Barta's bound for the XXZ model on an 8-site fragment of the body-centred cubic lattice

For 8 spins 1/2, H = Σ (SᵢˣSⱼˣ + SᵢʸSⱼʸ + 0.5 SᵢᶻSⱼᶻ) over 12 bonds: 1–3, 1–4, 2–3, 2–4, 2–5, 2–6, 3–7, 4–7, 5–7, 5–8, 6–7, 6–8. Bound the lowest energy E with total Sᶻ = 0, and the step from E to the lowest energy with Sᶻ = 1.

Bounds are rounded outwards (lower ones down, upper ones up) unless marked “about”, and the stars' minima are rounded down. Errors and the step's range come from the printed bounds.

Rotating the sublattice {1,2,7,8} by π about z (Marshall) makes every exchange element −1/2, so E ≥ min Hψ/ψ for any ψ > 0 on the 70 configurations with 4 spins down. If a counts antiparallel bonds, ψ = 1 has Hψ/ψ = 1.5 − 0.75a. As a is at most 12 and averages 12×2×4×4/(8×7) = 48/7, −7.5 ≤ E ≤ −3.642.

Take ψ = tᵃ with t = 1.17. Exchanging an antiparallel bond's spins adds −½t^(the change in a) to the diagonal energy. The worst configuration at each a:
a | configurations | down spins of the worst | Hψ/ψ
12 | 2 | {3,4,5,6} | −1.5 − ½(4t⁻³ + 8t⁻⁵) ≥ −4.574
9 | 8 | {1,3,5,6} | −0.75 − ½(t³ + 2t⁻¹ + 6t⁻³) ≥ −4.279
8 | 4 | {1,2,5,6} | −0.5 − ½(4t + 4t⁻¹) ≥ −4.550
7 | 24 | {2,3,4,5} | −0.25 − ½(t⁵ + t + 5t⁻¹) ≥ −4.068
6 | 28 | {1,2,3,5} | −½(2t³ + 4t) ≥ −3.942
4 | 4 | {1,2,3,4} | 0.5 − ½(4t³) ≥ −2.704
So E ≥ −4.574. Raising t worsens the row a = 8, and lowering it a = 12. Numerically, those values of a hold 10% and 19% of the true state's weight.

For comparison, a star of d bonds with Sᶻ = m has its lowest level at −Δ/4 − ½√((d+1)²/4 + (Δ² − 1)m²) if |m| ≤ (d − 1)/2, where Δ = 0.5 is the zz coupling. Its polarized states, at Δd/4, lie higher. H is the sum of the stars of 2 and 4 bonds around {1,2,7,8}, with the minima −0.125 − ½√(1.5² − 0.75×0.5²) and −0.125 − ½√(2.5² − 0.75×0.5²), so E ≥ −2×0.844 − 2×1.357 = −4.402.

The eigenvector certifies −4.12533 ≤ E ≤ −4.12532. Barta's and Rayleigh's bounds, each optimized, with parameters counted after symmetry and errors relative to that upper end:
  tᵃ (1 parameter): −4.551 (10%) and −4.050 (1.8%)
  a factor per bond (2 parameters): −4.282 (3.8%) and −4.100 (0.61%)
  + pairs at distance 2 (5 parameters): −4.183 (1.4%) and −4.1240 (0.032%)
  + all pairs (5 parameters): −4.183 (1.4%) and −4.1240 (0.032%)
Rayleigh's best t is about 1.230, and at its unrounded value Barta's bound is about −4.59.

With 3 spins down, such functions give [−3.755, −3.6596]. So by them alone the step lies between −3.755 + 4.124 = 0.369 and −3.6596 + 4.183 = 0.5234. That sector's eigenvector certifies [−3.66212, −3.66211], and the two eigenvectors narrow the difference to [0.4632, 0.46322].